Ground state of a quantum graph with one independent loop and three Dirichlet ends

The wires are BC, FO of length 1; BD, BE of length 2; AB, CF, DG, EF, EH, CO, DO of length 4. On each, the Hamiltonian is −d²/dx². At an end marked O, ψ = 0. At the vertices A to H, ψ is continuous and its outgoing slopes add up to zero. Bound the lowest level λ₁.

Bounds are rounded outwards (lower ones down, upper ones up), and the tabulated energies are rounded up. Gaps come from the printed bounds.

The total length is 34, and cutting AB, DG or EH would isolate a part from O, so rearrangement onto an interval with one free end gives λ₁ ≥ π²/4624 ≥ 0.00213.

The torsion function w solves −w″ = 1. Its vertex values, named after the vertices, obey Σ(own − neighbour's)/ℓ = Σℓ/2, summed over a vertex's wires, of lengths ℓ:

A − B = 8
−A + 9B − 4C − 2D − 2E = 18
−4B + 6C − F = 18
−2B + 4D − G = 20
−2B + 4E − F − H = 20
−C − E + 6F = 18
−D + G = 8
−E + H = 8

So (A, B, C, D, E, F, G, H) = (15063, 12279, 10046, 11434, 13066, 4896, 14218, 15850)/348.

wire | ℓ | w, with x from the first end | maximum | ∫w | ∫w²
AB | 4 | 5021/116 − x²/2 | 43.28 at A | 162.47 | 6622.0
BC | 1 | 4093/116 − 71x/12 − x²/2 | 35.28 at B | 32.16 | 1037.7
BD | 2 | 4093/116 − 149x/696 − x²/2 | 35.28 at B | 68.81 | 2368.3
BE | 2 | 4093/116 + 1483x/696 − x²/2 | 37.55 at E | 73.50 | 2701.8
CF | 4 | 5023/174 − 1183x/696 − x²/2 | 28.87 at C | 2645/29 | 2154.1
DG | 4 | 5717/174 + 4x − x²/2 | 40.86 at G | 4430/29 | 5856.6
EF | 4 | 6533/174 − 2693x/696 − x²/2 | 37.55 at E | 108.56 | 3131.6
EH | 4 | 6533/174 + 4x − x²/2 | 45.55 at H | 4974/29 | 7377.3
CO | 4 | 5023/174 − 3631x/696 − x²/2 | 28.87 at C | 1829/29 | 1273.6
DO | 4 | 5717/174 − 4325x/696 − x²/2 | 32.86 at D | 71.05 | 1623.2
FO | 1 | 408/29 − 787x/58 − x²/2 | 408/29 at F | 7.12 | 67.2

For a positive function, the least value of −w″/w is a lower bound (Barta), so λ₁ ≥ 1/max w ≥ 0.02195. As a trial state, w gives λ₁ ≤ ∫w/∫w² ≈ 1002.2/34213, at most 0.02930.

A bound on λ₂ comes from the trace of the Green function. Between vertices it is the inverse R of the conductance matrix, and 174R has the lower triangle

A: 993
B: 297 297
C: 210 210 268
D: 198 198 140 364
E: 222 222 164 148 412
F: 72 72 72 48 96 144
G: 198 198 140 364 148 48 1060
H: 222 222 164 148 412 96 148 1108

Setting ψ = 0 at all vertices lowers no level, and reduces Σ1/λₙ by T = Σℓ(Rᵤᵤ + Rᵤᵥ + Rᵥᵥ)/3 = (6348 + 775 + 1718 + 1862 + 1936 + 7152 + 2608 + 7728 + 1072 + 1456 + 144)/522 = 377/6. It leaves the lowest levels π²/16 and π²/16. So 1/λ₁ ≤ T + 16/π², or λ₁ ≥ 0.01551, and 1/λ₂ ≤ T + 32/π² − 1/0.02930, or λ₂ ≥ 0.0313. That barely clears 0.02930.

Grounding one more vertex (ψ = 0 there) gives a lowest level of at most λ₂. The new torsion function peaks at 35.87 for A, 19.17 for B, 27.88 for C, 32.19 for D, 27.37 for E, 145/4 for F, 39.84 for G and 34.77 for H. With B grounded it has A = 8, C = 388/99, D = 28/3, E = 1106/99, F = 182/33, G = 52/3, H = 1898/99 and peaks at H, so Barta gives λ₂ ≥ 0.0521.

The energy of w is 1002.2/34213 ≈ 0.029293, and its variance is 34/34213 − 0.029293² ≈ 0.0001357. Temple's bound is 0.029293 − 0.0001357/(0.0521 − 0.029293), so λ₁ ≥ 0.02334, above Barta's 0.02195. Each further step solves −v″ = w and replaces w by v. The table gives its energy and variance, and Temple's bound both with λ₂ ≥ 0.0521 and with λ₂ ≥ 0.0764, which an exact count of levels proves.

step | upper | variance | lower, with 0.0521 | with 0.0764 | smaller gap/upper | time so far
1 | 0.02930 | 0.0001357 | 0.02334 | 0.02641 | 9.9% | <1 ms
2 | 0.0289136 | 1.27×10⁻⁶ | 0.028858 | 0.028886 | 0.095% | 2 ms
3 | 0.028905119 | 3.942×10⁻⁸ | 0.02890341 | 0.02890428 | 0.0029% | 3 ms
4 | 0.0289046965 | 2.75×10⁻⁹ | 0.028904577 | 0.028904638 | 0.00020% | 4 ms